Weighted cluster bounds for the Kondo lattice model on a two-dimensional net with four-rings, hexagons and three sites per cell at n = 5/6

Spin-½ electrons move on an infinite two-dimensional lattice with sites A, B and C in each cell. Each site i also has a localized spin ½, labelled i′. Each cell's bonds, with the far end's cell offset in brackets, are of three types:
  α: A–C, C–A(1,0)
  β: B–C, B–C(1,0)
  γ: B–C(0,1)
Coordination numbers are 2 for A, 3 for B, and 5 for C.

  H = −Σ_bonds t T_ij + Σ_sites J_K S_i·S_i′,

with T_ij = Σ_σ (c†_iσ c_jσ + h.c.), n_i = n_i↑ + n_i↓ and S_i the spin at i. Here t = 1 and J_K = 2. There are n = 5/6 electrons per site, or 5/2 per cell, and e is the ground-state energy per site. How well do clusters of 2 to 5 sites, and stars, bound e from below?

Bounds are rounded outwards (lower ones down, upper ones up), and levels are rounded down unless marked “about”. Unless stated otherwise, gaps and percentages come from the printed numbers.

Single bonds. Sharing each site's terms equally among its bonds writes H − μ Σ n_i, with μ = −2.4, as a sum of two-site operators h.
  α, 2 per cell (1 = A, 2 = C): h = −T_12 + S_1·S_1′ + 0.4 S_2·S_2′ + 1.2 n_1 + 0.48 n_2. With N = 0 to 4 electrons the lowest levels are 0, −0.5767, −0.5557, 0.8984 and 3.36.
  β, 2 per cell (1 = B, 2 = C): h = −T_12 + (2/3) S_1·S_1′ + 0.4 S_2·S_2′ + 0.8 n_1 + 0.48 n_2. The levels are 0, −0.6576, −0.8134, 0.5725 and 2.56.
  γ, 1 per cell (1 = B, 2 = C): the same h as β.
A cell has ⟨Σ n_i⟩ = 2.5, so e ≥ [2 × (−0.5767) + 2 × (−0.8134) − 0.8134 − 2.4 × 2.5]/3 ≥ −3.1979.

Stars. Give each site its own terms, with μ = −0.5, and half of each of its bonds. Its neighbours then enter through a single orbital 2, with hopping ½√(Σt²).
  A: Σt² = 2 × 1², so h = −√0.5 T_12 + 2 S_1·S_1′ + 0.5 n_1, with lowest levels 0, −0.5 − 0.5√3 ≥ −1.3661, −1.4250, −0.5√6 ≥ −1.2248 and 1 for N = 0 to 4.
  B: Σt² = 3 × 1², so h = −√0.75 T_12 + 2 S_1·S_1′ + 0.5 n_1, with lowest levels 0, −1.5, −1.6404, −0.5√7 ≥ −1.3229 and 1 for N = 0 to 4.
  C: Σt² = 5 × 1², so h = −√1.25 T_12 + 2 S_1·S_1′ + 0.5 n_1, with lowest levels 0, −0.5 − 0.5√6 ≥ −1.7248, −2.0377, −1.5 and 1 for N = 0 to 4.
So e ≥ [−1.4250 − 1.6404 − 2.0377 − 0.5 × 2.5]/3 = −2.1177.

Upper bounds come from trial states. Uncorrelated sites, filled at random so as to minimize just the on-site terms, have energy −1.25. A Fermi sea among frozen local spins in a doubled cell (a net spin of 0.07 per site, densities that differ by up to 0.52 on equivalent sites) gives e ≤ −1.5261. Separate strips holding 4/5 of the bonds, in matrix-product states of bond dimension 120, give e ≤ −1.8066. A gap is the distance from a lower bound to −1.8066, relative to the energy −1.25 + 1.8066 = 0.5566 gained over the uncorrelated sites.

Anderson's clusters. Averaging a ground state over the lattice's symmetries keeps its energy and gives equivalent terms equal means. So if a cluster operator h has the same total coefficient, for each type of term, as one cell of H − μ Σ n_i, then 3e − 2.5μ = ⟨h⟩, which is at least the lowest level λ of h over all sectors of particle number and Sᶻ. Each bound has its own best μ, and a cluster's means refer to a mixture of the lowest states of h with the right density. Several clusters (I, II, …) may share h, and then their λ add. In equal sharing, each of them counts once for every symmetric copy that it has per cell. The table gives the lower bound on e when each total is shared equally, and when the shares are optimized. Sites are named by position, so B10 is site B of cell (1,0).
row | sites | shape | bonds | largest sector | equal weights | optimized | gap | seconds
(a) | B00 C00 A10; B00 A01 C01 | path; path | 1α 1β; 1α 1γ | 56 | −2.7833 | −2.7214 | 164% | 0.2
(b) | B00 C00 C01; C00 A10 C10 | path; path | 1β 1γ; 2α | 56 | −2.6642 | −2.6136 | 145% | 0.2
(c) | B00 B01 C01 A11 | star | 1α 1β 1γ | 346 | −2.4841 | −2.4534 | 116% | 0.3
(d) | B00 C00 C01 A10 | path | 1α 1β 1γ | 346 | −2.5993 | −2.5342 | 131% | 0.3
(e) | B00 C00 C01 A10 C10 | 4-ring, one dangling site | 2α 2β 1γ | 2252 | −2.1895 | −2.1870 | 68% | 2
No row reaches the star bound.

Number the sites as listed, from 1. Row (a) has bonds α 23, β 12 in I and α 23, γ 13 in II. Its optimized weights, at μ = −1.15, round to
  h on I = −1.33 T_23 − 2 T_12 + 1.33 S_3·S_3′ + 1.33 S_1·S_1′ + 1.33 S_2·S_2′ + 0.77 n_3 + 0.77 n_1 + 0.77 n_2.
  h on II = −0.67 T_23 − T_13 + 0.67 S_2·S_2′ + 0.67 S_1·S_1′ + 0.67 S_3·S_3′ + 0.38 n_2 + 0.38 n_1 + 0.38 n_3.
With 0, 1, 2, … electrons the lowest levels are about 0.00, −2.32, −3.515, −3.509, −1.98, 0.76, 4.62 on I; 0.00, −1.17, −1.775, −1.779, −1.02, 0.35, 2.28 on II. The proved minima give e ≥ [−3.5154 − 1.7790 − 1.15 × 2.5]/3 ≥ −2.7232. A separate certificate, not shown, has less rounded coefficients, and its own minima over all particle numbers give −2.7214.

Row (b) has bonds β 12, γ 13 in I and α 12 23 in II. Its optimized weights, at μ = −1.26, round to
  h on I = −2 T_12 − T_13 + 2 S_1·S_1′ + 1.12 S_2·S_2′ + 0.25 S_3·S_3′ + 1.26 n_1 + 0.83 n_2 + 0.07 n_3.
  h on II = −2(T_12 + T_23)/2 + 2 S_2·S_2′ + 0.63(S_1·S_1′ + S_3·S_3′)/2 + 1.26 n_2 + 0.36(n_1 + n_3)/2.
The levels are about 0.00, −2.14, −2.882, −2.888, −2.45, 0.09, 4.32 on I; 0.00, −1.47, −1.806, −1.803, −1.43, −0.15, 3.24 on II. The proved minima give e ≥ [−2.8883 − 1.8059 − 1.26 × 2.5]/3 ≥ −2.6148. A separate certificate with less rounded coefficients gives −2.6136.

Row (c) has bonds α 34, β 23, γ 13. Its optimized weights, at μ = −0.96, round to
  h = −2 T_34 − 2 T_23 − T_13 + 2 S_4·S_4′ + 0.38 S_1·S_1′ + 1.62 S_2·S_2′ + 2 S_3·S_3′ + 0.96 n_4 + 0.13 n_1 + 0.83 n_2 + 0.96 n_3.
The levels are about 0.00, −3.08, −4.64, −4.960, −4.959, −4.39, −2.45, 0.87, 5.76. The proved minimum gives e ≥ [−4.9603 − 0.96 × 2.5]/3 ≥ −2.4535. A separate certificate with less rounded coefficients gives −2.4534.

Row (e) has bonds α 24 45, β 12 15, γ 13. In its certificate, at μ = −0.92, h is the sum over rows of the coefficient times the average of the operators.
operators | equal share | mean at equal shares (uncertified) | optimized coefficient, rounded
S_i·S_i′ on C, total 2:
  S_2·S_2′, S_5·S_5′ | 2/3 | −0.38 | 1.44
  S_3·S_3′ | 1/3 | −0.47 | 0.56
n_i on C, total 0.92:
  n_2, n_5 | 2/3 | 0.85 | 0.6
  n_3 | 1/3 | 0.98 | 0.32
The terms that leave no choice add −2(T_24 + T_45)/2 − 2(T_12 + T_15)/2 − T_13 + 2 S_4·S_4′ + 2 S_1·S_1′ + 0.92 n_4 + 0.92 n_1.
The levels are about 0.00, −2.24, −3.72, −4.12, −4.261, −4.260, −3.50, −2.65, −1.08, 1.88, 5.52. The proved minimum gives e ≥ [−4.2613 − 0.92 × 2.5]/3 = −2.1871. A separate certificate with less rounded coefficients gives −2.1870. Equal weights let ⟨n_3⟩ exceed ⟨n_2⟩ by 0.13, and the optimum brings both to about 0.89.

Reweighting (e) gains 0.0025, or 0.7% of its gap at equal weights. By the unrounded bounds of separate runs, reweighting only S_i·S_i′ gives 98% of that gain and only n_i gives 69%.

The gap 0.3804 of (e) splits among the terms of H by the difference of their uncertified means:
term | coefficient per site | mean in the bound | in the best trial state | part of the gap
T_ij on α bonds | −2/3 | 0.83943 | 0.63309 | 0.1376
T_ij on β bonds | −2/3 | 0.76945 | 0.63299 | 0.0910
T_ij on γ bonds | −1/3 | 1.10904 | 0.00000 | 0.3697
S_i·S_i′ on A | 2/3 | −0.44078 | −0.54066 | −0.0666
S_i·S_i′ on B | 2/3 | −0.27311 | −0.54062 | −0.1783
S_i·S_i′ on C | 2/3 | −0.40310 | −0.36260 | 0.0270

Result: −2.1177 ≤ e ≤ −1.8066, a gap of 56%. The lower bound comes from the stars, as worked above. The best mean-field energy found, −1.5261, is too high by 0.2805 to 0.5916.